Weighted cluster bounds for the Hubbard model on the zigzag ladder at n = 1/2

Spin-½ electrons move on an infinite one-dimensional lattice. The bonds are of two types:
  α (first neighbours): j–(j+1), with t = 1
  β (second neighbours): j–(j+2), with t = −1
Each site has four bonds.

  H = −Σ_bonds t T_ij + Σ_sites U d_i,

with T_ij = Σ_σ (c†_iσ c_jσ + h.c.), n_i = n_i↑ + n_i↓ and d_i = n_i↑ n_i↓. Here U = 8. There are n = 1/2 electrons per site, and e is the ground-state energy per site. How well do clusters of 2 to 8 sites, and stars, bound e from below?

Bounds are rounded outwards (lower ones down, upper ones up), and levels are rounded down unless marked “about”; a tiny safety margin can shift even round values. Unless stated otherwise, gaps and percentages come from the printed numbers.

Single bonds. Sharing each site's terms equally among its bonds writes H − μ Σ n_i, with μ = −1, as a sum of two-site operators h.
  α, 1 per cell: h = −T_12 + 2(d_1 + d_2) + 0.25(n_1 + n_2). Its covalent and even ionic singlets form [[0.5, −2], [−2, 2.5]]. With N = 0 to 4 electrons the lowest levels are 0, −0.75, 1.5 − √5 ≥ −0.7361, 1.75 and 5.
  β, 1 per cell: h = T_12 + 2(d_1 + d_2) + 0.25(n_1 + n_2). Its covalent and even ionic singlets form [[0.5, 2], [2, 2.5]]. The levels are 0, −0.75, 1.5 − √5 ≥ −0.7361, 1.75 and 5.
A cell has ⟨Σ n_i⟩ = 0.5, so e ≥ −0.75 − 0.75 − 1 × 0.5 = −2.0000.

Stars. Give each site its own terms, with μ = −0.2, and half of each of its bonds. Its neighbours then enter through a single orbital 2, with hopping ½√(Σt²).
  Σt² = 4 × 1², so h = −T_12 + 8 d_1 + 0.2 n_1, with lowest levels 0, 0.1 − 0.1√101 ≥ −0.9050, −1.4161, 4.3 − 0.1√1781 ≥ 0.0798 and 8.4 for N = 0 to 4.
So e ≥ −1.4161 − 0.2 × 0.5 = −1.5161.

Upper bounds come from trial states. Uncorrelated sites, filled at random so as to minimize just the on-site terms, have energy 0. A Hartree–Fock state (local spins up to 0.25, a net spin of 0.25 per site) gives e ≤ −0.7957. Matrix-product states of bond dimension 16, 40 and 100 give e ≤ −0.8149, −0.8316 and −0.8407. A gap is the distance from a lower bound to −0.8407, relative to the energy 0.8407 gained over the uncorrelated sites.

Anderson's clusters. Averaging a ground state over the lattice's symmetries keeps its energy and gives equivalent terms equal means. So if a cluster operator h has the same total coefficient, for each type of term, as one cell of H − μ Σ n_i, then e − 0.5μ = ⟨h⟩, which is at least the lowest level λ of h over all sectors of particle number and Sᶻ. Each bound has its own best μ, and a cluster's means refer to a mixture of the lowest states of h with the right density. The table gives the lower bound on e when each total is shared equally, and when the shares are optimized.
row | sites | shape | bonds | largest sector | equal weights | optimized | gap | seconds
(a) | 0 1 2 | triangle | 2α 1β | 9 | −1.1831 | −1.1251 | 34% | <0.1
(b) | 0 1 2 3 | two triangles | 3α 2β | 36 | −1.1620 | −1.0820 | 29% | 0.1
(c) | 0 1 2 3 4 | three triangles | 4α 3β | 100 | −1.0407 | −0.9768 | 16% | 0.1
(d) | 0 1 2 3 4 5 | four triangles | 5α 4β | 400 | −1.0184 | −0.9508 | 13% | 0.4
(e) | 0 1 2 3 4 5 6 | five triangles | 6α 5β | 1225 | −0.9784 | −0.9277 | 10% | 1
(f) | 0 1 2 3 4 5 6 7 | six triangles | 7α 6β | 4900 | −0.9792 | −0.9172 | 9.1% | 12
With equal weights (f) loses to some smaller cluster. Optimized, (c) with 5 sites beats every equal-weight row.

Number the sites as listed, from 1. Row (a) has bonds α 12 23, β 13. Its optimized weights, at μ = −2.25, round to
  h = −(T_12 + T_23)/2 + T_13 + 5.33(d_1 + d_3)/2 + 2.67 d_2 + 2(n_1 + n_3)/2 + 0.25 n_2.
With 0, 1, 2, … electrons the lowest levels are about 0.000, 0.000, 0.000, 1.04, 3.41, 7.58, 12.50. The proved minimum gives e ≥ −0.0001 − 2.25 × 0.5 = −1.1251.

Row (c) has bonds α 12 23 34 45, β 13 24 35. Its optimized weights, at μ = −0.77, round to
  h = −0.35(T_12 + T_45)/2 − 0.65(T_23 + T_34)/2 + 0.81(T_13 + T_35)/2 + 0.19 T_24 + 2.88(d_1 + d_5)/2 + 1.97(d_2 + d_4)/2 + 3.15 d_3 + 0.19(n_1 + n_5)/2 + 0.23(n_2 + n_4)/2 + 0.35 n_3.
The levels are about 0.00, −0.41, −0.592, −0.592, −0.54, 0.03, 0.93, 2.08, 3.56, 5.79, 9.54. The proved minimum gives e ≥ −0.5919 − 0.77 × 0.5 = −0.9769. A separate certificate, not shown, has less rounded coefficients, and its own minimum over all particle numbers gives −0.9768.

Row (d) has bonds α 12 23 34 45 56, β 13 24 35 46. Its optimized weights, at μ = −1, round to
  h = −0.2(T_12 + T_56)/2 − 0.52(T_23 + T_45)/2 − 0.28 T_34 + 0.44(T_13 + T_46)/2 + 0.56(T_24 + T_35)/2 + 1.42(d_1 + d_6)/2 + 2.24(d_2 + d_5)/2 + 4.34(d_3 + d_4)/2 + 0.22(n_1 + n_6)/2 + 0.24(n_2 + n_5)/2 + 0.54(n_3 + n_4)/2.
The levels are about 0.00, −0.25, −0.449, −0.454, −0.432, −0.21, 0.29, 1.06, 1.94, 3.17, 4.56, 7.08, 10.00. The proved minimum gives e ≥ −0.4536 − 1 × 0.5 = −0.9536. A separate certificate with less rounded coefficients gives −0.9508.

Row (e) has bonds α 12 23 34 45 56 67, β 13 24 35 46 57. In its certificate, at μ = −1.11, h is the sum over rows of the coefficient times the average of the operators.
operators | equal share | mean at equal shares (uncertified) | optimized coefficient, rounded
T_ij on α bonds, total −1:
  T_12, T_67 | 1/3 | 0.46 | −0.15
  T_23, T_56 | 1/3 | 0.12 | −0.35
  T_34, T_45 | 1/3 | 0.26 | −0.5
T_ij on β bonds, total 1:
  T_13, T_57 | 2/5 | −0.71 | 0.33
  T_24, T_46 | 2/5 | −0.83 | 0.35
  T_35 | 1/5 | −0.81 | 0.32
d_i, total 8:
  d_1, d_7 | 2/7 | 0.003 | 1.04
  d_2, d_6 | 2/7 | 0.01 | 1.4
  d_3, d_5 | 2/7 | 0.01 | 3.97
  d_4 | 1/7 | 0.02 | 1.59
n_i, total 1.11:
  n_1, n_7 | 2/7 | 0.42 | 0.17
  n_2, n_6 | 2/7 | 0.48 | 0.23
  n_3, n_5 | 2/7 | 0.57 | 0.49
  n_4 | 1/7 | 0.54 | 0.22
The levels are about 0.00, −0.22, −0.362, −0.374, −0.372, −0.24, −0.04, 0.41, 0.95, 1.64, 2.53, 3.55, 5.10, 7.48, 10.22. The proved minimum gives e ≥ −0.3736 − 1.11 × 0.5 = −0.9286. A separate certificate with less rounded coefficients gives −0.9277. Equal weights let ⟨T_12⟩ exceed ⟨T_23⟩ by 0.34, and the optimum brings both to about 0.27.

Reweighting (e) gains 0.0507, or 37% of its gap at equal weights. By the unrounded bounds of separate runs, reweighting only T_ij gives 35% of that gain, only d_i gives 21% and only n_i gives 18%. Reweighting all but T_ij gives 30%, all but d_i gives 75% and all but n_i gives 69%.

The gap 0.0870 of (e) splits among the terms of H by the difference of their uncertified means:
term | coefficient per site | mean in the bound | in the best trial state | part of the gap
T_ij on α bonds | −1 | 0.26758 | 0.28153 | −0.014
T_ij on β bonds | 1 | −0.72528 | −0.61101 | 0.114
d_i | 8 | 0.00815 | 0.00647 | −0.013

Result: −0.9172 ≤ e ≤ −0.8407, a gap of 9.1%. The lower bound comes from row (f), by a separate certificate that is not shown. The best mean-field energy found, −0.7957, is too high by 0.0450 to 0.1215.